Levels of a potential that changes its power in two dimensions, bounded by its classical partition function

In the continuum in two dimensions, H = −∇² + V(r) (ħ = 1, mass ½), with V(r) = 4r³/(1 + r). Bound the lowest level E for |m| = 0, 1, 2, 3, 5, 9 and 10, from integrals of the Boltzmann factor e^(−tV). Errors, in brackets, are relative to the kinetic energy.

Bounds are rounded outwards (lower ones down, upper ones up). Errors come from the printed numbers, unless stated otherwise.

Dividing out r^|m| makes each of these levels a ground state in D = 2 + 2|m| dimensions. There the classical partition function is Z = cJ/t^(D/2), with J = ∫r^(D−1) e^(−tV) dr and c = 2^(1−D)/Γ(D/2). Golden–Thompson gives e^(−tE) ≤ Z for every t (Symanzik's bound). One can instead bound the kinetic energy by the density's entropy (log-Sobolev), and then use Gibbs' variational principle. That raises the bound to E ≥ (D ln(e/2) − ln Z)/t, which is exact for an oscillator. For comparison, Hardy's inequality gives E ≥ min[V + 0.25(D − 2)²/r²]. From above, ψ = e^(−tV/2) has the energy ⟨V⟩ + 0.25t²⟨V′²⟩, where V′ = 4r²(3 + 2r)/(1 + r)². Integrals are enclosed in interval arithmetic, and errors are measured from the middle of a validated node count's interval.

For m = 0, D = 2, c = 1/2 and 2.83543 < E < 2.83544, with a kinetic energy near 1.57.
- Symanzik, at t = 0.89: J ≈ 0.2973 and ln Z ≈ −1.790, so E ≥ 2.01 (53%).
- Log-Sobolev, at t = 0.64: J ≈ 0.386690, so tE is at least about 0.61371 + 1.19699, and E ≥ 2.8292 (0.40%). Numerically, Gibbs' step causes 76% of the unrounded error.
- The trial state, at t = 0.63: ⟨V⟩ ≈ 1.2746 and ⟨V′²⟩ ≈ 15.9531, so E ≤ 2.858 (1.4%).

The log-Sobolev bound in the other sectors:
|m| | c | t | J | ln Z | lower
1 | 1/8 | 0.61 | 0.266812 | −2.41206 | 5.9663 (0.19%)
2 | 1/64 | 0.59 | 0.354378 | −3.61338 | 9.2449 (0.12%)
3 | 1/768 | 0.584 | 0.658788 | −4.90973 | 12.6105 (0.076%)
5 | 1/245760 | 0.57 | 4.96591 | −7.43680 | 19.5070 (0.041%)
9 | 1/190253629440 | 0.556 | 1821.22 | −12.59449 | 33.6898 (0.018%)
10 | 1/7610145177600 | 0.553 | 10660.9 | −13.86980 | 37.2885 (0.015%)

The other two lower bounds, the trial state's upper bound, and the true level with its uncertified kinetic energy:
|m| | Hardy | Symanzik | trial state | E between | ⟨T⟩
1 | 2.69 (100%) | 4.25 (53%) | 5.995 (0.68%) | 5.97265 and 5.97266 | 3.28
2 | 5.83 (68%) | 6.60 (52%) | 9.270 (0.38%) | 9.25090 and 9.25091 | 5.05
3 | 9.12 (51%) | 9.02 (52%) | 12.633 (0.25%) | 12.61572 and 12.61573 | 6.85
5 | 15.9 (34%) | 13.9 (53%) | 19.525 (0.13%) | 19.51134 and 19.51135 | 10.5
9 | 30.0 (21%) | 24.2 (53%) | 33.7027 (0.054%) | 33.69295 and 33.69296 | 18.0
10 | 33.6 (19%) | 26.8 (53%) | 37.3005 (0.045%) | 37.29145 and 37.29146 | 19.9

Hardy beats Symanzik for |m| = 3, 5, 9 and 10, but never beats log-Sobolev here.